3-state Potts model on the breathing square lattice, with J₁, J₂, J₃, J₄ and J₅

The infinite breathing square lattice has sites (0,0), (3,0), (0,3), (3,3), repeated with periods (7,0) and (0,7), with metric R² = x² + y². Each site has one of 3 colours s, and H = Σ J δ(sᵢ, sⱼ), counting each pair once, with couplings labelled by symmetry class.

class | R² | example | pairs per site
1 | 9 | (0,0) to (3,0) | 1
2 | 16 | (−4,0) to (0,0) | 1
3 | 18 | (0,0) to (3,3) | 1/2
4 | 25 | (−4,0) to (0,3) | 1
5 | 32 | (−4,−4) to (0,0) | 1/2

Bound the ground-state energy per site, E₀, for (J₁, J₂, J₃, J₄, J₅) = (6, 3, 5, 4, −1), (3, 2, 1, 1, −1) and (6, −1, −5, 1, 3).

With spatial averages P = ⟨δ(sᵢ, sⱼ)⟩, the energy per site is E = J₁P₁ + J₂P₂ + (1/2)J₃P₃ + J₄P₄ + (1/2)J₅P₅. An inequality that holds in every state of a small cluster can be averaged over all the cluster's symmetry images. That makes it a linear constraint on these moments in any configuration, periodic or not. Below, a, b, c, … are the values on a cluster's sites, in order, and brackets give the classes of their pairs. Each step adds a constraint that the last optimum violates, and minimizes E again. The steps were picked from a wider search, with the final certificate known.

For (6, 3, 5, 4, −1), E = 6P₁ + 3P₂ + (5/2)P₃ + 4P₄ − (1/2)P₅. Term by term, E ≥ −1/2 at the moments (P₁, P₂, P₃, P₄, P₅) = (0, 0, 0, 0, 1).
On the rectangle a (−4,0), b (0,0), c (−4,3), d (0,3) [ac, bd in class 1; ab, cd in 2; ad, bc in 4], unit weights give ⟨Σ N²⟩ = 4 + 4P₁ + 4P₂ + 4P₄ ≥ 4+1+1, or L₁ = −1 + 2P₁ + 2P₂ + 2P₄ ≥ 0. Here N is the total weight of the sites of one colour, and 3 integers with a given sum have the least Σ N² when as equal as possible. It was −1 at the last optimum; now linear programming gives E ≥ 1 at (0, 1/2, 0, 0, 1).
On the square a (0,0), b (3,0), c (0,3), d (3,3) [ab, ac, bd, cd in 1; ad, bc in 3], unit weights give ⟨Σ N²⟩ = 4 + 8P₁ + 4P₃ ≥ 4+1+1, or L₂ = −1 + 4P₁ + 2P₃ ≥ 0. It was −1; now E ≥ 7/4 at (1/4, 1/4, 0, 0, 1).
On (0,−4), (−4,0), (3,0) [ac in 4; ab in 5; bc in a further class 6, with R² = 49], weights 1, −1, 1 give ⟨Σ N²⟩ = 3 + 2P₄ − 2P₅ − 2P₆ ≥ 1, or 1 + P₄ − P₅ − P₆ ≥ 0. On a (−4,0), b (0,0), c (3,0), d (0,3) [bc, bd in 1; ab in 2; cd in 3; ad in 4; ac in 6], unit weights give ⟨Σ N²⟩ = 4 + 4P₁ + 2P₂ + 2P₃ + 2P₄ + 2P₆ ≥ 4+1+1, or −1 + 2P₁ + P₂ + P₃ + P₄ + P₆ ≥ 0. Adding these two cancels P₆ and leaves L₃ = 2P₁ + P₂ + P₃ + 2P₄ − P₅ ≥ 0. It was −1/4; now E ≥ 15/8 at (1/4, 1/4, 0, 0, 3/4).
The certificate is E − 15/8 = (5/4)L₁ + (5/8)L₂ + (1/2)L₃ + (3/4)P₃ + (1/2)P₄, in which no term is negative. From above, a search of periodic cells suggests colour 1 at (3,−7), (−4,−4), (0,0), (−7,3), (7,3), (3,7), (−4,10), (0,14); colour 2 at (0,−7), (−7,−4), (0,−4), (−11,0), (−7,0), (10,0), (0,3), (3,3), (10,3), (−7,7), (−4,7), (3,10); otherwise colour 3, with periods (14,14), (14,−14) (32-site cell). Per cell 8 of 32, 8 of 32, 0 of 16, 0 of 32 and 12 of 16 pairs are alike, which matches the optimum, so E₀ = 15/8.
Relative to the ordering energy (a uniformly random configuration’s energy minus this one’s), 5 − 15/8 = 25/8, the gap went 76%, 28%, 4.0%, 0, and dropping one constraint reopens it to 28% (L₁), 20% (L₂) or 4.0% (L₃). For general couplings the multipliers are (2J₂ + J₅)/4 on L₁, (2J₁ − 2J₂ + J₅)/8 on L₂, −J₅/2 on L₃, (2J₂ + 2J₃ + J₅ − 2J₁)/4 on P₃ and (2J₄ + J₅ − 2J₂)/2 on P₄. Varying J₂ alone, the proof holds for 3/2 ≤ J₂ ≤ 7/2. Below 3/2 the structure is beaten by colour 1 at (−4,−4), (0,0), (7,3), (3,7); colour 2 at (0,−4), (−4,0), (3,3), (7,7); otherwise colour 3, with periods (14,0), (0,14) (16-site cell), with moments (0, 1/2, 1/2, 0, 1). Above 7/2 it is beaten by colour 1 at (−4,−4), (0,0), (7,3), (3,7); colour 2 at (7,−4), (3,0), (−4,3), (3,3), (0,7), (7,7); otherwise colour 3, with periods (14,0), (0,14) (16-site cell), with moments (1/4, 0, 0, 1/4, 1).

For (3, 2, 1, 1, −1), E = 3P₁ + 2P₂ + (1/2)P₃ + P₄ − (1/2)P₅. With L₁ to L₃, E ≥ 1/4 at (0, 0, 1/2, 1/2, 1).
The certificate is E − 1/4 = (1/2)L₁ + (1/4)L₂ + P₁ + P₂ + (1/2)(1 − P₅). Take colour 1 where x − y ≡ 0, 7, 17, 24, 25, 32 mod 42; colour 2 for 3, 10, 11, 18, 28, 35; otherwise colour 3 (24-site cell). Per cell 0 of 24, 0 of 24, 6 of 12, 12 of 24 and 12 of 12 pairs are alike, which matches the optimum, so E₀ = 1/4.
Relative to the ordering energy, 2 − 1/4 = 7/4, dropping one constraint reopens the gap to 14% (L₁) or 14% (L₂). The simpler choice of colour 1 where x + y ≡ 0 mod 7; colour 2 for 6; otherwise colour 3 (4-site cell) has moments (0, 0, 1/2, 1/2, 1/2), so the certificate's nonzero term is 1 − P₅ = 1/2, and it lies (1/2)·(1/2) = 1/4 above the lower bound.

For (6, −1, −5, 1, 3), E = 6P₁ − P₂ − (5/2)P₃ + P₄ + (3/2)P₅. With L₁ to L₃, E ≥ −7/2 at (0, 1, 1, 0, 0).
On (0,−4), (−4,0), (0,0) [ac, bc in 2; ab in 5], weights 1, 1, −1 give ⟨Σ N²⟩ = 3 − 4P₂ + 2P₅ ≥ 1, or L₄ = 1 − 2P₂ + P₅ ≥ 0. It was −1; now E ≥ −3 at (0, 1/2, 1, 0, 0).
On (−4,0), (3,0), (0,3) [bc in 3; ac in 4; ab in 6], weights 1, −1, 1 give ⟨Σ N²⟩ = 3 − 2P₃ + 2P₄ − 2P₆ ≥ 1, or 1 − P₃ + P₄ − P₆ ≥ 0. On a (0,−4), b (3,−4), c (0,0), d (7,0) [ab in 1; ac in 2; bc in 4; bd in 5; cd in 6; ad in a further class 8, with R² = 65], unit weights give ⟨Σ N²⟩ = 4 + 2P₁ + 2P₂ + 2P₄ + 2P₅ + 2P₆ + 2P₈ ≥ 4+1+1, or −1 + P₁ + P₂ + P₄ + P₅ + P₆ + P₈ ≥ 0. On a (−7,−4), b (0,−4), c (−4,0), d (0,0) [bd, cd in 2; ac in 4; bc in 5; ab in 6; ad in 8], weights 1, 1, 1, −1 give ⟨Σ N²⟩ = 4 − 4P₂ + 2P₄ + 2P₅ + 2P₆ − 2P₈ ≥ 1+1, or 1 − 2P₂ + P₄ + P₅ + P₆ − P₈ ≥ 0. Adding these three with weights 2, 1 and 1 cancels P₆ and P₈ and leaves L₅ = 2 + P₁ − P₂ − 2P₃ + 4P₄ + 2P₅ ≥ 0. It was −1/2; now E ≥ −23/8 at (0, 1/2, 1, 1/8, 0).
The certificate is E + 23/8 = (3/8)L₄ + (1/4)L₅ + (23/4)P₁ + 2(1 − P₃) + (5/8)P₅. Take colour 1 where 2x − y ≡ 0, 3, 4, 13, 21, 24, 32, 41 mod 42; colour 2 for 6, 14, 17, 25, 34, 35, 38, 39; otherwise colour 3 (24-site cell). Per cell 0 of 24, 12 of 24, 12 of 12, 3 of 24 and 0 of 12 pairs are alike, which matches the optimum, so E₀ = −23/8.
Relative to the ordering energy, 5/3 + 23/8 = 109/24, the gap went 14%, 2.8%, 0, and dropping one constraint reopens it to 8.3% (L₄) or 2.8% (L₅). For general couplings the multipliers are (−4J₂ − J₄)/8 on L₄, J₄/4 on L₅, (4J₁ − J₄)/4 on P₁, (−J₃ − J₄)/2 on (1 − P₃) and (4J₂ − 3J₄ + 4J₅)/8 on P₅. Varying J₃ alone, the proof holds for J₃ ≤ −1.

The searches whose results were kept took 0.09 s, with candidate clusters and inequalities already listed.